Is there a gap in a chain that penalizes one entangled pair state?

Each site of an infinite chain has the states |0⟩, |1⟩, |2⟩, |3⟩, and H = Σhᵢ, where hᵢ acts on 2 consecutive sites as P₁, the projector on
P₁: |03⟩ + |10⟩ − |21⟩ − 2|32⟩
Bound Δ, the infimum of the positive spectrum over all finite defects and domain walls between zero-energy states.

All bounds are rounded outwards (lower ones down, upper ones up). The percentage after “at least” comes from the printed bounds, and is rounded down.

The moves conserve the count N(1) + N(3). Up to period 3, the repeating patterns on which no term acts are 0, 1, 2, 3, 02, 13, 002, 012, 013, 022, 023, 113, 123 and 133.

Upper bounds. H maps a finite defect in such patterns only to other shapes and positions of it, and any positive level among these is at least Δ (z is the Bloch phase per step, tried at ±1). A search of hundreds of defects for low levels gave these examples:
- …111 0 333…, …111 21 333… and …111 32 333… form a closed class, which travels in steps of 1. On it 7H = [[2+z+z⁻¹,−1−z⁻¹,−2−2z⁻¹], [−1−z,1,2], [−2−2z,2,4]]. At z = −1 there are 2 zero modes, and the next level is 5/7.
- …000 3 222…, …000 10 222… and …000 21 222… form a closed class, which travels in steps of 1. On it 7H = [[5−2z−2z⁻¹,1−2z⁻¹,−1+2z⁻¹], [1−2z,1,−1], [−1+2z,−1,1]]. At z = 1 there are 2 zero modes, and the next level is 3/7.

On 3 sites, h₁+h₂ splits the strings on which it acts into connected classes:
003 010 021 032 102 212 322 (and 1 more with this spectrum): [[1,1,−1,−2,0,0,0], [1,1,−1,−2,0,0,0], [−1,−1,1,2,0,0,0], [−2,−2,2,5,1,−1,−2], [0,0,0,1,1,−1,−2], [0,0,0,−1,−1,1,2], [0,0,0,−2,−2,2,4]]/7, eigenvalues 0 (×5), 5/7, 9/7
030 100 203 210 221 232 320 (and 1 more with this spectrum): [[1,1,0,−1,0,0,−2], [1,1,0,−1,0,0,−2], [0,0,1,1,−1,−2,0], [−1,−1,1,2,−1,−2,2], [0,0,−1,−1,1,2,0], [0,0,−2,−2,2,4,0], [−2,−2,0,2,0,0,4]]/7, eigenvalues 0 (×5), 6/7, 8/7

Lower bounds. Let εₘ be the least nonzero level of m consecutive terms with open ends. Terms more than 1 apart commute, so their products are ≥ 0, and ‖h‖ ≤ 1. Squaring the block and adding its translates, as Knabe did, then gives Δ ≥ (mεₘ − 1)/(m − 1). A semidefinite program also finds a γ for which H² − γH splits into positive m-term pieces and positive distant products, so Δ ≥ γ.
m | largest matrix | εₘ ≥ | in the class of | Knabe | unknowns in the program | γ | seconds
2 | 7 | 5/7 | 003 | 3/7 | 1 | 3/7 | 0.03
3 | 28 | 0.5959 | 0003 | 0.393 | – | not run | 0.02
4 | 58 | 0.5377 | 00003 | 0.3836 | – | not run | 0.08
5 | 232 | 0.5051 | 000003 | 0.381 | – | not run | 0.3

A short certificate, checked exactly, is M = {h₁,h₂} + (2/7)h₁ + (2/7)h₂ ≥ 0, with h² = h. The anticommutators have total weight 1 at distance 1, as in H², and farther terms commute and have products ≥ 0. So the translates of M add up to at most H² − (3/7)H, and Δ ≥ 3/7. On each class of connected states on which a term acts, M is
003 010 021 032 102 212 322 (and 1 more with this spectrum): eigenvalues 0 (×6), 36/49
030 100 203 210 221 232 320 (and 1 more with this spectrum): eigenvalues 0 (×5), 6/49, 24/49

The certificate meets the last defect's level, so Δ = 3/7 exactly. The level ε₅ exceeds Δ by at least 17%.